Anticommutation bounds for the Kitaev–Γ model on a 10-site fragment of the honeycomb lattice

With Pauli matrices X, Y, Z on 10 sites, H is the sum of
XᵢXⱼ + YᵢZⱼ + ZᵢYⱼ on i–j = 2–5, 3–6, 8–10
YᵢYⱼ + XᵢZⱼ + ZᵢXⱼ on i–j = 2–3, 4–5, 6–7, 8–9
ZᵢZⱼ + XᵢYⱼ + YᵢXⱼ on i–j = 1–2, 5–8, 6–9
Bound its lowest eigenvalue E₀.

Bounds, including those on the stars' eigenvalues, are rounded outwards (lower ones down, upper ones up). Percentages come from the printed bounds.

The 30 terms alone give E₀ ≥ −30×1 = −30. If strings P anticommute in pairs, (Σ cP)² = Σ c². Split H into such groups, and add up their minima:
  X₂X₅ + Y₂Y₃ + Z₁Z₂ ≥ −√3
  Y₂Z₅ + Z₂X₃ + Y₁X₂ ≥ −√3
  Z₂Y₅ + X₂Z₃ + X₁Y₂ ≥ −√3
  X₃X₆ + Y₆Y₇ + Z₆Z₉ ≥ −√3
  Y₃Z₆ + X₆Z₇ + Y₆X₉ ≥ −√3
  Z₃Y₆ + Z₆X₇ + X₆Y₉ ≥ −√3
  X₈X₁₀ + Y₈Y₉ + Z₅Z₈ ≥ −√3
  Y₈Z₁₀ + Z₈X₉ + Y₅X₈ ≥ −√3
  Z₈Y₁₀ + X₈Z₉ + X₅Y₈ ≥ −√3
  Y₄Y₅ ≥ −1
  X₄Z₅ ≥ −1
  Z₄X₅ ≥ −1
So E₀ ≥ −9×√3 − 3×1 ≥ −18.589.

Halving some terms between two groups does better:
  0.5X₂X₅ + Y₂Y₃ + Z₁Z₂ ≥ −1.5
  0.5X₂X₅ + Y₄Y₅ + 0.5Z₅Z₈ ≥ −√1.5
  0.5Y₂Z₅ + Z₂X₃ + Y₁X₂ ≥ −1.5
  0.5Y₂Z₅ + Z₄X₅ + 0.5Y₅X₈ ≥ −√1.5
  0.5Z₂Y₅ + X₂Z₃ + X₁Y₂ ≥ −1.5
  0.5Z₂Y₅ + X₄Z₅ + 0.5X₅Y₈ ≥ −√1.5
  X₃X₆ + Z₆X₇ + Y₆X₉ ≥ −√3
  Y₃Z₆ + Y₆Y₇ + X₆Y₉ ≥ −√3
  Z₃Y₆ + X₆Z₇ + Z₆Z₉ ≥ −√3
  X₈X₁₀ + Y₈Y₉ + 0.5Z₅Z₈ ≥ −1.5
  Y₈Z₁₀ + Z₈X₉ + 0.5Y₅X₈ ≥ −1.5
  Z₈Y₁₀ + X₈Z₉ + 0.5X₅Y₈ ≥ −1.5
So E₀ ≥ −6×1.5 − 3×√1.5 − 3×√3 ≥ −17.871.

Or split H into stars, each with half of each of one site's bonds. Their lowest eigenvalues are at least −0.501 for {1,4,7,10}, −1.501 for {2,5,6,8} and −1.001 for {3,9}, so E₀ ≥ −10.01.

From above, take a stabilizer state with Y₂Z₅ = Y₃Z₆ = Z₈Y₁₀ = Y₂Y₃ = X₄Z₅ = Z₆X₇ = X₁Y₂ = Z₅Z₈ = Z₆Z₉ = −1. The other 21 terms average 0, as each anticommutes with one of these (X₂X₅ with Y₂Y₃, Z₂Y₅ with Y₂Y₃, X₃X₆ with Y₂Y₃, Z₃Y₆ with Y₂Y₃, X₈X₁₀ with Z₅Z₈, Y₈Z₁₀ with Z₅Z₈, X₂Z₃ with Y₂Z₅, Z₂X₃ with Y₂Z₅, …). So E₀ ≤ −9×1 = −9.

Diagonalization certifies −10.00001 ≤ E₀ ≤ −9.99999. Relative to that upper bound, the groups are 79% off, the stars 0.10% and the stabilizer state 10%. A moment bound minimizes ⟨H⟩ requiring only ⟨O†O⟩ ≥ 0, for O in the span of 1 and:
  the 30 single Paulis (405 moments after symmetry): E₀ ≥ −29.277, 193% off
  the 30 terms, knowing only which anticommute (Lovász): E₀ ≥ −17.856, 79% off
  the terms, with their true products (351 moments): E₀ ≥ −10.00001, <0.001% off
  + all strings on a site or bond (2916 moments, 9 s): E₀ ≥ −10.00001, <0.001% off

Uncertified means of each type of term:
term | Lovász | last relaxation | a ground state
XX | −0.535 | −0.333 | −0.333
YZ | −0.535 | −0.333 | −0.333
ZY | −0.535 | −0.333 | −0.333
YY | −0.685 | −0.333 | −0.333
XZ | −0.685 | −0.333 | −0.333
ZX | −0.685 | −0.333 | −0.333
ZZ | −0.535 | −0.333 | −0.333
XY | −0.535 | −0.333 | −0.333
YX | −0.535 | −0.333 | −0.333